The ground state's angular momentum in a quantum ring in a non-uniform field

The Hamiltonian H = (−i∇ − A)² acts on the continuum ring 2/3 < r < 1, with ∂ψ/∂r = 0 at r = 2/3 and ψ = 0 at r = 1. The field is B = 8 − 16r², in the hole too, plus a line of 0.5 flux quanta at the centre, so A_φ = 0.5/r + 4r − 4r³. Which angular factor e^(imφ) has the lowest level E, and what is E?

Bounds are rounded outwards (lower ones down, upper ones up). Gaps come from the printed numbers.

The enclosed flux is Φ = 0.5 + 4r² − 4r⁴ quanta, and sector m has the potential (m − Φ)²/r². Since 0.5 ≤ Φ ≤ 1.5, any m < 0 or m > 2 has a higher potential everywhere than the nearer of those two, and can't be lowest. Put r = 2/3 + (1/3)x and call the radial function f(x). For f > 0 obeying the boundary conditions, a sector's lowest level lies within the range of Hf/f (Barta). When its numerator and denominator are expanded in x^j(1 − x)^(n − j), with n the larger degree, Hf/f is a weighted mean of the ratios of their coefficients. Numerical solutions suggest separating the sectors at 26.54.

m = 1: Hf = [−(104976 + 104976x + 26244x²)f″ − (52488 + 26244x)f′ + (6241 + 5056x − 17936x² − 17792x³ + 9040x⁴ + 14848x⁵ + 6016x⁶ + 1024x⁷ + 64x⁸)f]/(11664 + 11664x + 2916x²), with f′(0) = 0.
  f = (1 − x)(72 + 72x − 32x² − 13x³ + x⁴ + 2x⁵), f′ = −208x + 57x² + 56x³ + 5x⁴ − 12x⁵,
  Hf/f = (22284360 + 43433640x + 19815640x² − 9035169x³ − 8277563x⁴ + 650418x⁵ + 1436400x⁶ − 139440x⁷ − 333744x⁸ − 73440x⁹ + 20352x¹⁰ + 12224x¹¹ + 2112x¹² + 128x¹³)/(839808 + 1679616x + 676512x² − 314928x³ − 233280x⁴ − 2916x⁵ + 26244x⁶ + 5832x⁷).
The ratios are 22284360/839808 ≈ 26.535, 333130320/12597120 ≈ 26.445, 2279199400/86336928 ≈ 26.399, 9448884071/358166448 ≈ 26.381, 26479949147/1003803840 ≈ 26.380, 52968773466/2007593100 ≈ 26.384, 77802993036/2948428836 ≈ 26.388, 84962897082/3220001748 ≈ 26.386, 68979821778/2615304996 ≈ 26.375, 41123741472/1560395340 ≈ 26.355, 17499070548/664810092 ≈ 26.322, 5032665351/191554956 ≈ 26.273, 876569283/33461100 ≈ 26.197, 69795918/2676888 ≈ 26.074, all below 26.54.

m = 0: Hf = [−(104976 + 104976x + 26244x²)f″ − (52488 + 26244x)f′ + (58081 + 15424x − 56816x² − 38528x³ + 6448x⁴ + 14848x⁵ + 6016x⁶ + 1024x⁷ + 64x⁸)f]/(11664 + 11664x + 2916x²).
  f = (1 − x)(4 + 4x − x² − x³), f′ = −10x + 4x³,
  Hf/f = (1282084 + 2918420x + 1665919x² − 34977x³ − 86928x⁴ + 180528x⁵ + 115536x⁶ + 6864x⁷ − 16512x⁸ − 6784x⁹ − 1088x¹⁰ − 64x¹¹)/(46656 + 93312x + 46656x² − 11664x³ − 14580x⁴ − 2916x⁵).
The ratios are 1282084/46656 ≈ 27.48, 17021344/606528 ≈ 28.06, 101364739/3545856 ≈ 28.59, 357831054/12305520 ≈ 29.08, 832904460/28165644 ≈ 29.57, 1343720880/44638128 ≈ 30.10, 1535084946/49971492 ≈ 30.72, 1243663308/39500136 ≈ 31.49, 701467128/21592980 ≈ 32.49, 262859904/7768224 ≈ 33.84, 59016195/1653372 ≈ 35.69, 6022998/157464 ≈ 38.25, all above 26.54.

m = 2: Hf = [−(104976 + 104976x + 26244x²)f″ − (52488 + 26244x)f′ + (6889 − 5312x + 20944x² + 2944x³ + 11632x⁴ + 14848x⁵ + 6016x⁶ + 1024x⁷ + 64x⁸)f]/(11664 + 11664x + 2916x²).
  f = (1 − x)(98 + 98x − 44x² − 21x³ + 5x⁴ + 2x⁵), f′ = −284x + 69x² + 104x³ − 15x⁴ − 12x⁵,
  Hf/f = (30488306 + 60200818x + 25320812x² − 10823137x³ − 10133375x⁴ + 123330x⁵ + 1565136x⁶ − 151056x⁷ − 405840x⁸ − 67616x⁹ + 35456x¹⁰ + 15808x¹¹ + 2368x¹² + 128x¹³)/(1143072 + 2286144x + 915624x² − 472392x³ − 314928x⁴ + 20412x⁵ + 37908x⁶ + 5832x⁷).
The ratios are 30488306/1143072 ≈ 26.67, 456548796/17146080 ≈ 26.63, 3125818496/117508968 ≈ 26.60, 12960615299/487403568 ≈ 26.59, 36317598665/1365568632 ≈ 26.60, 72637670502/2729781324 ≈ 26.61, 106691822748/4006470276 ≈ 26.63, 116531899938/4372113348 ≈ 26.65, 94649939208/3548028420 ≈ 26.68, 56463797844/2115053532 ≈ 26.70, 24046161228/900393732 ≈ 26.71, 6921857187/259264476 ≈ 26.70, 1206731925/45270900 ≈ 26.66, 96171138/3621672 ≈ 26.55, all above 26.54.

So the ground state has m = 1. Polynomials fitted to flatten Hf/f about the numerical energies, checked exactly, for it and for m = 2, which lies about 0.231 higher:
degree | E ≥ | E ≤ | m = 2 level ≥ | ≤ | E's gap/splitting | seconds
3 | 24.6 | 29.7 | 25.2 | 29.7 | 22 | 0.01
4 | 25.3 | 28.7 | 25.4 | 29.5 | 15 | 0.02
6 | 26.395 | 26.407 | 26.624 | 26.640 | 0.052 | 0.02
8 | 26.40072 | 26.40156 | 26.63175 | 26.63242 | 0.0036 | 0.04
11 | 26.40114659 | 26.40114738 | 26.63209212 | 26.63209274 | 3.4e-6 | 0.05

The candidate sectors' lowest levels are about 29.623 (m = 0), 26.401 (m = 1) and 26.632 (m = 2).

The lowest sector as B is scaled, with the flux line fixed:
factor | m | lower | upper
0.3 | 1 | 26.1401 | 26.1402
0.55 | 1 | 26.0614 | 26.0615
0.85 | 1 | 26.2192 | 26.2193
1 | 1 | 26.4011 | 26.4012
1.1 | 2 | 26.4688 | 26.4689
So E is lower at factor 0.55 than at 0.3, although the field is stronger.